The 3sσ level of ON¹⁴⁺ at R = 0.6 bohr

An electron in ℝ³ has H = −½Δ − 8/r_A − 7/r_B in atomic units, with A and B fixed 0.6 apart. In ξ = (r_A+r_B)/0.6 and η = (r_B−r_A)/0.6, 3sσ has axial angular momentum m = 0, 2 nodes in ξ and no node in η. We enclose the 3sσ eigenvalue E.

Bounds are rounded outwards (lower ones down, upper ones up). Gaps and percentages come from the printed numbers, unless stated otherwise.

At R = 0 the level is the 3s state of charge 15, at −25/2. At large R, 3sσ becomes A's n = 3 parabolic state with n₁ = 2, n₂ = 0, at −32/9.

With E = −(50/9)p², 2r_Ar_B(H−E) splits into
X = −∂(ξ²−1)∂ + p²(ξ²−1) − 9ξ on ξ > 1 and Y = −∂(1−η²)∂ + p²(1−η²) − 0.6η on |η| < 1.
Let α be X's third eigenvalue, and β Y's lowest. Both grow with p, and they cancel at the p of 3sσ. So any p and λ with α ≥ λ ≥ −β prove E ≥ −(50/9)p², and the reverse inequalities prove the reverse.

For a lower bound take p = 1.225 and λ = −0.8, and put ν = 9/2p = 180/49 and x = 2.45(ξ−1). Expand in Laguerre functions, f = e^(−x/2) Σ cₖLₖ(x). X is the diagonal 4.9(k+1/2) − ν(ν−1) − 9, plus D†D with D = x d/dx + x/2 − 131/49. D†D is a sum of squares that link neighbouring k. Dropping the squares that reach k ≥ 4 can only lower X + 0.8. It leaves a diagonal tail ≥ 4.02 and this form, exact in the proof and rounded here:
−15.57c₀² − 10.67c₁² − 5.771c₂² − 0.8709c₃² + (2.673c₀ + c₁)² + (1.673c₁ + 2c₂)² + (0.6735c₂ + 3c₃)².
Gaussian elimination, here and below on the exact form, gives the pivots −8.42 (c₀), −6.02 (c₁), 0.543 (c₂), 0.610 (c₃). Each negative one counts an eigenvalue under λ, and with 2 negative pivots, α ≥ −0.8.

On series Σ (2l+1)uₗPₗ(η) of Legendre polynomials, Y − 0.8 has the form Σ [(2l+1)(l²+l−1.4)uₗ² + 0.6(l+1)(uₗ−uₗ₊₁)² + 1.500625(l+1)(l+2)(uₗ−uₗ₊₂)²/(2l+3)]. Dropping the squares that reach l ≥ 4 leaves a tail ≥ 18.6 and this symmetric 4×4 band matrix:
l | diagonal | to l+1 | to l+2 | pivot
0 | 0.2004 | −0.6 | −1.000 | 0.200
1 | 5.401 | −1.2 | −1.801 | 3.60
2 | 27.00 | −1.8 | – | 17.1
3 | 77.80 | – | – | 76.0
With no negative pivot, β ≥ 0.8 and E ≥ −(50/9)(1.225)² ≥ −8.34.

For an upper bound keep every square, but set the coefficients with k ≥ 4 or l ≥ 4 to zero, which can only raise α and β. At p = 1.215, λ = −0.9 and ν = 100/27, X + 0.9 gives
−15.68c₀² − 10.82c₁² − 5.964c₂² − 1.104c₃² + (2.704c₀ + c₁)² + (1.704c₁ + 2c₂)² + (0.7037c₂ + 3c₃)² + (−0.2963c₃)²,
with pivots −8.37 (c₀), −6.05 (c₁), 0.451 (c₂), −1.89 (c₃), so α < −0.9. Y − 0.9 gives Σ [(2l+1)(l²+l−1.5)uₗ² + 0.6(l+1)(uₗ−uₗ₊₁)² + 1.476225(l+1)(l+2)(uₗ−uₗ₊₂)²/(2l+3)], which is about −0.16 at (u₀, u₁, u₂, u₃) = (14, 2, 1, 0). So β < 0.9 and E < −8.20.

Keeping N Laguerre and L Legendre terms, and tuning p, gives these bounds on E. The spreads are the distances between the two bounds on α, and on β, at the true p.
N | L | α spread | β spread | lower | upper | gap/(−E) | time
0 | 0 | – | – | −13.1 | none | – | 5 ms
4 | 2 | 0.004 | 1 | −8.91 | −8.23 | 8.2% | 6 ms
4 | 4 | 0.004 | 0.004 | −8.2703 | −8.2649 | 0.065% | 7 ms
5 | 6 | 0.0003 | 1×10⁻⁶ | −8.26717 | −8.26699 | 0.0022% | 6 ms
6 | 6 | 3×10⁻⁵ | 1×10⁻⁶ | −8.267118 | −8.267098 | 0.00024% | 7 ms
8 | 6 | 7×10⁻⁷ | 1×10⁻⁶ | −8.2671107 | −8.2671093 | 1.7×10⁻⁵% | 8 ms
10 | 8 | 3×10⁻⁸ | 1×10⁻¹⁰ | −8.267109624 | −8.267109607 | 2.1×10⁻⁷% | 7 ms
The first row, with no squares, solves 10p + 4.5/p − 20.25/p² = 9.6. With long cuts but one whole group of squares omitted, the bound is −11.6 without D†D (40% too low), −8.90 without p²(1−η²) (7.7% too low) and −8.59 without 0.6(1−η) (3.9% too low).

Uncertified, the eigenfunctions of X and Y for 3sσ have ⟨ξ⟩ = 2.593, ⟨ξ²⟩ = 9.551, ⟨η⟩ = 0.260 and ⟨η²⟩ = 0.398. So ⟨1/r_A⟩ = (10/3)(2.593 + 0.260)/(9.551 − 0.398) = 1.04, ⟨1/r_B⟩ = (10/3)(2.593 − 0.260)/(9.551 − 0.398) = 0.850. Their unrounded values give ⟨−½Δ⟩ = 5.99 and, by the virial theorem, dE/dR = 3.8.

Stretching ON¹⁴⁺ in 3sσ, cuts that reach a gap of 0.01% before rounding give:
R | p | N | L | E
0.3 | 0.66 | 6 | 4 | [−9.7779, −9.7774]
0.6 | 1.2 | 5 | 5 | [−8.2672, −8.2669]
1 | 1.9 | 4 | 6 | [−7.1273, −7.1271]
1.5 | 2.7 | 5 | 7 | [−6.3287, −6.3285]
2.5 | 4.2 | 5 | 8 | [−5.5116, −5.5114]
5 | 7.7 | 5 | 10 | [−4.7005, −4.7001]